Building Bazley's bound for ¹A₁, ³A₁ and ³B₂ in BH₃⁶⁺ (square, R = 1.25 bohr)

Two electrons move in the continuum around fixed nuclei: B, H(1), H(2) and H(3) go round a square of side R, where R = 1.25. In atomic units Ĥ = h₁ + h₂ + 1/r₁₂, with h = −∇²/2 − 5/r_B − 1/r_H(1) − 1/r_H(2) − 1/r_H(3). Energies omit the nuclear repulsion, 2·1/1.25 + 2·5/1.25 + 1/1.768 + 5/1.768 ≈ 12.994. The point group is C2v, with B at (0, 0, 0.44), H(1) at (0, 0.88, −0.44), H(2) at (0, 0, −1.33) and H(3) at (0, −0.88, −0.44). In each of the sectors ¹A₁ (totally symmetric), ³A₁ and ³B₂ (transforming like y), the levels are E₀ ≤ E₁ ≤ …, with each multiplet counted once. Which configurations carry the lower bound on E₀?

Bounds are rounded outwards (lower ones down, upper ones up). Gaps and percentages come from the printed numbers.

The states of h below −1.55 are counted by the eigenvalues above 1 of its Birman–Schwinger kernel. Expanding that in 2024 Sturmians, with a bound on the rest, shows that eigenvalue number 30 is at most 0.984, so there are only 29: 12×a₁ + 7×b₂ + 7×b₁ + 3×a₂. Gaussian orbitals |i⟩ approximate those, and 4×a₁ + 2×b₂ + 2×b₁ more, marked °, allow for correlation. Bounds on their residuals prove h ≥ Σ eᵢ|i⟩⟨i| − 1.55(1 − P), where P projects on all 37. These are the main ones used below, with their radius about the centre of charge, their mean inverse distance from each kind of centre (which shows where they sit) and their e:

orbital | √⟨r²⟩ | ⟨1/r_B⟩ | ⟨1/r_H(1)⟩ | ⟨1/r_H(2)⟩ | e
1a₁ | 0.555 | 5.00 | 0.80 | 0.57 | −14.676
2a₁ | 0.954 | 1.21 | 1.11 | 0.95 | −6.082
1b₂ | 1.05 | 1.22 | 1.02 | 0.62 | −5.483
3a₁ | 1.4 | 1.33 | 0.61 | 0.44 | −4.712
4a₁ | 1.5 | 0.83 | 0.77 | 1.39 | −3.875
2b₂ | 1.5 | 0.88 | 0.94 | 0.69 | −3.631
5a₁ | 1.7 | 0.76 | 0.81 | 0.57 | −3.181
6a₁ | 1.9 | 0.66 | 0.58 | 0.54 | −2.927
3b₂ | 2.2 | 0.64 | 0.55 | 0.42 | −2.740
7a₁ | 2.6 | 0.65 | 0.40 | 0.32 | −2.424
4b₂ | 2.4 | 0.52 | 0.56 | 0.59 | −2.128
9a₁ | 2.8 | 0.47 | 0.45 | 0.62 | −2.072
5b₂ | 2.8 | 0.47 | 0.48 | 0.41 | −1.970
7b₂ | 3.7 | 0.39 | 0.35 | 0.29 | −1.641
13a₁° | 1.5 | 2.43 | 0.69 | 0.58 | −1.188
14a₁° | 1.6 | 2.04 | 0.84 | 0.75 | −0.747
9b₂° | 1.7 | 2.02 | 0.76 | 0.51 | −0.052
16a₁° | 1.5 | 3.88 | 0.75 | 0.65 | −0.032

Without repulsion a configuration has its bare energy, the sum of its e. A state with an electron outside P is only known to lie above −14.676 − 1.55 = −16.226, a ceiling on every bound from these orbitals. Bazley's projection restores part of the repulsion: by Cauchy–Schwarz, 1/r₁₂ is at least the operator that is (Q r₁₂ Q)⁻¹ on a set Q of configurations and 0 elsewhere, so that replacement lowers every level. A bound is set either by an eigenvalue of the matrix inside Q or by something left outside. Q starts from the lowest configuration. Each later step adds the lowest one outside if that holds the bound down, and otherwise the one that gains most at that step. The first few give a certificate: with their bare energies D on a diagonal and a rounded matrix M ≥ Q r₁₂ Q, completing squares in D + M⁻¹ − x leaves as many negative ones as there are eigenvalues below x. That is done with the exact M⁻¹ and shown rounded, without terms under 0.0005, and rounding M and x can leave it a little below the table's row for the same configurations. The conclusions use each table's last row, and not these short certificates.

¹A₁ has 16·17/2 (a₁⊗a₁) + 9·10/2 (b₂⊗b₂) + 9·10/2 (b₁⊗b₁) + 3·4/2 (a₂⊗a₂) = 232 configurations. From above, 128 correlated Gaussians give −26.3782, which leaves 2.9738 to recover from bare (1a₁)².

added to Q | its bare energy | bound set by | E₀ ≥ | recovered
(1a₁)² | −14.676 − 14.676 = −29.352 | Q's matrix | −27.069 | 76.8%
1a₁ 3a₁ | −14.676 − 4.712 = −19.388 | Q's matrix | −27.027 | 78.2%
1a₁ 16a₁° | −14.676 − 0.032 = −14.708 | Q's matrix | −26.991 | 79.4%
1a₁ 2a₁ | −14.676 − 6.082 = −20.758 | Q's matrix | −26.957 | 80.5%
1a₁ 13a₁° | −14.676 − 1.188 = −15.864 | Q's matrix | −26.924 | 81.6%
1a₁ 7a₁ | −14.676 − 2.424 = −17.100 | Q's matrix | −26.885 | 83.0%
1a₁ 6a₁ | −14.676 − 2.927 = −17.603 | Q's matrix | −26.875 | 83.3%
all 232 |  | Q's matrix | −26.670 | 90.2%

For the first three, with x = −26.996:

rows of M | rows of M⁻¹, to four decimals | diagonal of D + M⁻¹ − x
0.439  −0.098  −0.082 | 2.3658  0.2314  0.1941 | 0.0098
−0.098  1.075  −0.087 | 0.2314  0.9588  0.0928 | 8.5668
−0.082  −0.087  1.103 | 0.1941  0.0928  0.9284 | 13.2164

The quadratic form is about 13.216(v₃ + 0.015v₁ + 0.007v₂)² + 8.566(v₂ + 0.027v₁)² + 0.0008v₁². Outside Q nothing is below 1a₁ 2a₁ at −20.758, so E₀ ≥ −26.996, against the table's −26.991.

³A₁ has 16·15/2 (a₁⊗a₁) + 9·8/2 (b₂⊗b₂) + 9·8/2 (b₁⊗b₁) + 3·2/2 (a₂⊗a₂) = 195 configurations. From above, 256 correlated Gaussians give −19.7830, which leaves 0.9750 to recover from bare 1a₁ 2a₁.

added to Q | its bare energy | bound set by | E₀ ≥ | recovered
1a₁ 2a₁ | −14.676 − 6.082 = −20.758 | Q's matrix | −19.896 | 88.4%
1a₁ 4a₁ | −14.676 − 3.875 = −18.551 | Q's matrix | −19.869 | 91.2%
1a₁ 5a₁ | −14.676 − 3.181 = −17.857 | Q's matrix | −19.863 | 91.8%
1a₁ 6a₁ | −14.676 − 2.927 = −17.603 | Q's matrix | −19.857 | 92.4%
1a₁ 16a₁° | −14.676 − 0.032 = −14.708 | Q's matrix | −19.851 | 93.0%
1a₁ 9a₁ | −14.676 − 2.072 = −16.748 | Q's matrix | −19.846 | 93.5%
1a₁ 14a₁° | −14.676 − 0.747 = −15.423 | Q's matrix | −19.841 | 94.1%
all 195 |  | Q's matrix | −19.802 | 98.1%

For the first three, with x = −19.864:

rows of M | rows of M⁻¹, to four decimals | diagonal of D + M⁻¹ − x
1.160  −0.291  −0.132 | 0.9092  0.1555  0.0712 | 0.0152
−0.291  1.694  0.016 | 0.1555  0.6170  0.0065 | 1.9300
−0.132  0.016  1.650 | 0.0712  0.0065  0.6117 | 2.6187

The quadratic form is about 2.619(v₃ + 0.027v₁ + 0.002v₂)² + 1.930(v₂ + 0.080v₁)² + 0.0007v₁². Outside Q nothing is below 1a₁ 3a₁ at −19.388, so E₀ ≥ −19.864, against the table's −19.863.

³B₂ has 16·9 (a₁⊗b₂) + 9·3 (b₁⊗a₂) = 171 configurations. From above, 256 correlated Gaussians give −19.1021, which leaves 1.0569 to recover from bare 1a₁ 1b₂.

added to Q | its bare energy | bound set by | E₀ ≥ | recovered
1a₁ 1b₂ | −14.676 − 5.483 = −20.159 | Q's matrix | −19.231 | 87.8%
1a₁ 3b₂ | −14.676 − 2.740 = −17.416 | Q's matrix | −19.210 | 89.8%
1a₁ 2b₂ | −14.676 − 3.631 = −18.307 | Q's matrix | −19.193 | 91.4%
1a₁ 9b₂° | −14.676 − 0.052 = −14.728 | Q's matrix | −19.183 | 92.3%
1a₁ 7b₂ | −14.676 − 1.641 = −16.317 | Q's matrix | −19.171 | 93.5%
1b₂ 3a₁ | −5.483 − 4.712 = −10.195 | Q's matrix | −19.165 | 94.0%
1a₁ 5b₂ | −14.676 − 1.970 = −16.646 | Q's matrix | −19.162 | 94.3%
all 171 |  | Q's matrix | −19.128 | 97.5%

For the first three, with x = −19.195:

rows of M | rows of M⁻¹, to four decimals | diagonal of D + M⁻¹ − x
1.078  −0.247  −0.227 | 0.9835  0.1133  0.1421 | 0.0195
−0.247  2.028  0.092 | 0.1133  0.5075  −0.0140 | 2.2865
−0.227  0.092  1.498 | 0.1421  −0.0140  0.6899 | 1.5779

The quadratic form is about 2.287(v₂ + 0.050v₁ − 0.006v₃)² + 1.578(v₃ + 0.090v₁)² + 0.0010v₁². Outside Q nothing is below 1a₁ 4b₂ at −16.804, so E₀ ≥ −19.195, against the table's −19.193.

Taking out of the full Q every configuration with an orbital of one symmetry lowers the bounds by:

orbitals | ¹A₁ | ³A₁ | ³B₂
a₁ | 2.682 (to bare (1a₁)²) | 0.956 (to bare 1a₁ 2a₁) | 1.031 (to bare 1a₁ 1b₂)
b₂ | 0.032 | 0.005 | 1.031 (to bare 1a₁ 1b₂)
b₁ | 0.033 | 0.004 | 0.002
a₂ | under 0.001 | under 0.001 | 0.002

The full bounds took 51 s. In the vector that attains each (uncertified), the slack comes from the projected repulsion and from replacing h by e. Those two parts reach from the unrounded bound up to that vector's own true energy, and so need not add up to the gap to the Gaussians' upper bound. That gap is also given relative to the ionization energy (the ion's ground energy, from a separate trial function, less this level's upper bound: −14.671 + 26.378 = 11.707 for ¹A₁, −14.671 + 19.783 = 5.112 for ³A₁, −14.671 + 19.102 = 4.431 for ³B₂).

sector | leading weights | true − projected repulsion | ⟨h₁ + h₂⟩ − bare | gap
¹A₁ | (1a₁)² 0.993, 1a₁ 2a₁ 0.0019, 1a₁ 3a₁ 0.0017 | 2.8887 − 2.6001 = 0.2886 | 0.0260 | 0.2918 (2.5%)
³A₁ | 1a₁ 2a₁ 0.983, 1a₁ 4a₁ 0.010, 1a₁ 3a₁ 0.0022 | 0.9227 − 0.9128 = 0.0099 | 0.0139 | 0.0190 (0.37%)
³B₂ | 1a₁ 1b₂ 0.978, 1a₁ 2b₂ 0.013, 1a₁ 3b₂ 0.0054 | 0.9958 − 0.9787 = 0.0171 | 0.0136 | 0.0259 (0.58%)